Quantum Max Cut on a 4×4 grid

On 16 qubits, hᵢⱼ = (1 − SWAPᵢⱼ)/2 projects on a singlet. Bound the top eigenvalue λ of Σ hᵢⱼ over the 24 edges 1–2, 1–5, 2–3, 2–6, 3–4, 3–7, 4–8, 5–6, 5–9, 6–7, 6–10, 7–8, 7–11, 8–12, 9–10, 9–13, 10–11, 10–14, 11–12, 11–15, 12–16, 13–14, 14–15, 15–16.

Bounds are rounded outwards (lower ones down, upper ones up). Percentages come from the printed bounds, and the share of λ that the matching achieves is rounded down.

Any state's score bounds λ from below. A maximum cut, {1,3,6,8,9,11,14,16} | {2,4,5,7,10,12,13,15}, takes every edge, and scores 24/2 as a product state. Singlets on the matching 1–5, 2–6, 3–7, 4–8, 9–13, 10–14, 11–15, 12–16 leave 1/4 on the other edges, and score 8 + 16/4 = 12.

From above, a star of d edges has Σh ≤ (d+1)/2, so the positive parts of 2⟨h⟩ − 1 form a fractional matching. Its dual, yᵢ + yⱼ ≥ 1 with y = 1 on {1,3,6,8,9,11,14,16} (0 elsewhere), gives λ ≤ (24 + 8)/2 = 16.

Squares of Hermitian operators are nonnegative, and expand by h² = h and {hᵢⱼ, hᵢₖ} = (hᵢⱼ + hᵢₖ − hⱼₖ)/2. Images are under the 8 symmetries generated by (1 4)(2 3)(5 8)(6 7)(9 12)(10 11)(13 16)(14 15) and (2 5)(3 9)(4 13)(7 10)(8 14)(12 15).
  (3 − 2(h₁,₂ + h₁,₅))² = 9 − 6(h₁,₂ + h₁,₅) − 2h₂,₅, weight 11, 4 images
  (7 − 4h₁,₂ − 3(h₂,₃ + h₂,₆))² = 49 − 28h₁,₂ − 22.5(h₂,₃ + h₂,₆) − 6(h₁,₃ + h₁,₆) − 4.5h₃,₆, weight 4, 8 images
  (5 − 2(h₂,₆ + h₅,₆ + h₆,₇ + h₆,₁₀))² = 25 − 10(h₂,₆ + h₅,₆ + h₆,₇ + h₆,₁₀) − 2(h₂,₅ + h₂,₇ + h₂,₁₀ + h₅,₇ + h₅,₁₀ + h₇,₁₀), weight 9, 4 images
The weighted sum is ≥ 0, with constant 4×11×9 + 8×4×49 + 4×9×25 = 2864. Dropping non-edges, each coefficient of −h should reach 180:
  8 edges like 1–2: 11×6 + 4×28 = 178, short by 2 each
  2–3, 5–9, 8–12, 14–15: 2×4×22.5 = 180
  8 edges like 2–6: 4×22.5 + 9×10 = 180
  6–7, 6–10, 7–11, 10–11: 2×9×10 = 180
Since h ≤ 1, λ ≤ (2864 + 16)/180 = 16.

Diagonalization certifies 15.1892 ≤ λ ≤ 15.1893. Measured from the lower end, the stars are 5.3% off and these squares 5.3%. At level k of a hierarchy, a semidefinite program finds the best sum of squares of degree-k polynomials in Paulis or swaps:
  Pauli level 1 (21 moments): λ ≤ 24.0001, 58% off
  swap level 1 (757 moments, 0.4 s): λ ≤ 15.4012, 1.4% off
  Pauli level 2 (757 moments, 1 s): λ ≤ 15.2867, 0.64% off

Uncertified ⟨h⟩ at swap level 1 (in brackets, the top eigenstate), for one edge of each symmetry class: 0.72 (0.71) on 1–2, 0.60 (0.56) on 2–3, 0.62 (0.63) on 2–6, 0.58 (0.55) on 6–7.

Total spin 8 scores 0. For each lower total spin S, the top eigenvalue, and its bound from swap level 1 with ⟨hS²⟩ = S(S+1)⟨h⟩ imposed:
  S = 7, irrep [15,1], dimension 16 − 1 = 15: x/2 ≈ 3.414, where x² − 8x + 8 = 0; bound 3.415
  S = 6, irrep [14,2], dimension 120 − 16 = 104: 6.282; bound 6.518
  S = 5, irrep [13,3], dimension 560 − 120 = 440: 8.707; bound 9.204
  S = 4, irrep [12,4], dimension 1820 − 560 = 1260: 10.796; bound 11.376
  S = 3, irrep [11,5], dimension 4368 − 1820 = 2548: 12.506; bound 13.033
  S = 2, irrep [10,6], dimension 8008 − 4368 = 3640: 13.791; bound 14.251
  S = 1, irrep [9,7], dimension 11440 − 8008 = 3432: 14.687; bound 15.042
  S = 0, irrep [8,8], dimension 12870 − 11440 = 1430: 15.189; bound 15.401
Only S = 0 has a bound reaching λ.

By the printed squares alone, the matching achieves 12/16 ≥ 75.0% of λ.